A wire network of seven cells at flux 1/3 per square

· 1 2
3 4 5
6 7 ·

Equal digits mark the unit squares of one cell, and thin wires follow the cells' outlines. With f = 1/3 flux quanta per square, bound the lowest eigenvalue λ of (−i d/ds − a)², where a is the vector potential along a wire and junctions are Kirchhoff. In a superconductor, λ sets the Little–Parks shift of Tc.

Bounds are rounded outwards (lower ones down, upper ones up). Percentages come from the printed bounds.

From the picture's lower left corner, the junctions are at A(2, 3), B(1, 2), C(2, 2), D(3, 2), E(0, 1), F(1, 1), G(2, 1), H(1, 0). A ring of length P whose flux is δ from an integer costs at least (2πδ/P)². Share out each wire's kinetic energy among rings:

cells enclosed | wires | P | flux | level | share | share×level ≥
1 | AB AC BC | 4 | 1/3 | π²/36 | 1/2 | 0.137
2 | AC AD CD | 4 | 1/3 | π²/36 | 1/2 | 0.137
3 | BE BF EF | 4 | 1/3 | π²/36 | 1/2 | 0.137
5 | CD CG DG | 4 | 1/3 | π²/36 | 1/2 | 0.137
6 | EF EH FH | 4 | 1/3 | π²/36 | 1/2 | 0.137
7 | FG FH GH | 4 | 1/3 | π²/36 | 1/2 | 0.137
1, 2, 4, 5 | AB AD BF DG FG | 8 | 4/3 | π²/144 | 1/2 | 0.034
3, 4, 6, 7 | BC BE CG EH GH | 8 | 4/3 | π²/144 | 1/2 | 0.034

No wire's shares may exceed 1 in all, and each wire collects share×level from every ring through it. The phase θ is for later.

wire | cells beside it | ℓ | θ = 2πf∫x dy | share used | cost per probability
AB | 1 | 2 | −2π/3 | 1 | 0.137 + 0.034 = 0.171
AC | 1, 2 | 1 | −4π/3 | 1 | 0.137 + 0.137 = 0.274
AD | 2 | 2 | −2π | 1 | 0.137 + 0.034 = 0.171
BC | 1, 4 | 1 | 0 | 1 | 0.137 + 0.034 = 0.171
BE | 3 | 2 | 0 | 1 | 0.137 + 0.034 = 0.171
BF | 3, 4 | 1 | −2π/3 | 1 | 0.137 + 0.034 = 0.171
CD | 2, 5 | 1 | 0 | 1 | 0.137 + 0.137 = 0.274
CG | 4, 5 | 1 | −4π/3 | 1 | 0.137 + 0.034 = 0.171
DG | 5 | 2 | −2π | 1 | 0.137 + 0.034 = 0.171
EF | 3, 6 | 1 | 0 | 1 | 0.137 + 0.137 = 0.274
EH | 6 | 2 | 0 | 1 | 0.137 + 0.034 = 0.171
FG | 4, 7 | 1 | 0 | 1 | 0.137 + 0.034 = 0.171
FH | 6, 7 | 1 | −2π/3 | 1 | 0.137 + 0.137 = 0.274
GH | 7 | 2 | −4π/3 | 1 | 0.137 + 0.034 = 0.171

The cheapest wire bounds the whole, so λ ≥ 0.171, set by AB, AD, BC, BE, BF, CG, DG, EH, FG and GH. From above, London's trial state has constant modulus. If its phase winds (0, 0, 0, 1, 0, 0, 0) times around the cells, its loop currents 2πj obey Kirchhoff's equations, with lengths as resistances and winding − flux as the source:

4j₁ − j₂ − j₄ = −1/3
−j₁ + 4j₂ − j₅ = −1/3
4j₃ − j₄ − j₆ = −1/3
−j₁ − j₃ + 4j₄ − j₅ − j₇ = 1 − 1/3
−j₂ − j₄ + 4j₅ = −1/3
−j₃ + 4j₆ − j₇ = −1/3
−j₄ − j₆ + 4j₇ = −1/3

Thus j = (−3, −4, −3, 2, −3, −4, −3)/30, and Σj×(right side) = 4/15. Times 4π², over the total length 20, this gives λ ≤ 0.5264. The windings (0, 0, 0, 1, 0, 1, 0) give the next-lowest value, 0.5781.

Solving on each wire gives an exact count. The levels below k² number Σ⌊kℓ/π⌋ plus the negative pivots of the Hermitian matrix with diagonal Σ cot kℓ and off-diagonals −Σexp(iθ)/sin kℓ.

Here every kℓ is below π, so only the pivots count.

k | pivots, A to H | count
0.6875 | 1.61, 2.19, 2.46, 0.375, 0.931, 1.16, 0.731, 0.00088 | 0
0.6876 | 1.61, 2.19, 2.46, 0.374, 0.930, 1.16, 0.729, −0.0021 | 1

The count gives 0.47265 ≤ λ ≤ 0.47280. The rings reach 36% of that upper bound, and London's exceeds it by 11%.

The three methods at this and other fields:

flux f | rings' bound, best shares | λ | London's bound | windings
1/12 | 0.0438 | 0.0590 to 0.0591 | 0.0597 | (0, 0, 0, 0, 0, 0, 0)
1/6 | 0.125 | 0.228 to 0.229 | 0.239 | (0, 0, 0, 0, 0, 0, 0)
1/4 | 0.214 | 0.326 to 0.327 | 0.389 | (0, 0, 0, 1, 0, 0, 0)
1/3 | 0.171 | 0.47265 to 0.47280 | 0.527 | (0, 0, 0, 1, 0, 0, 0)
5/12 | 0.248 | 0.435 to 0.436 | 0.554 | (0, 1, 0, 1, 0, 1, 0)
1/2 | 0.385 | 0.476 to 0.477 | 0.568 | (0, 1, 0, 1, 0, 1, 0)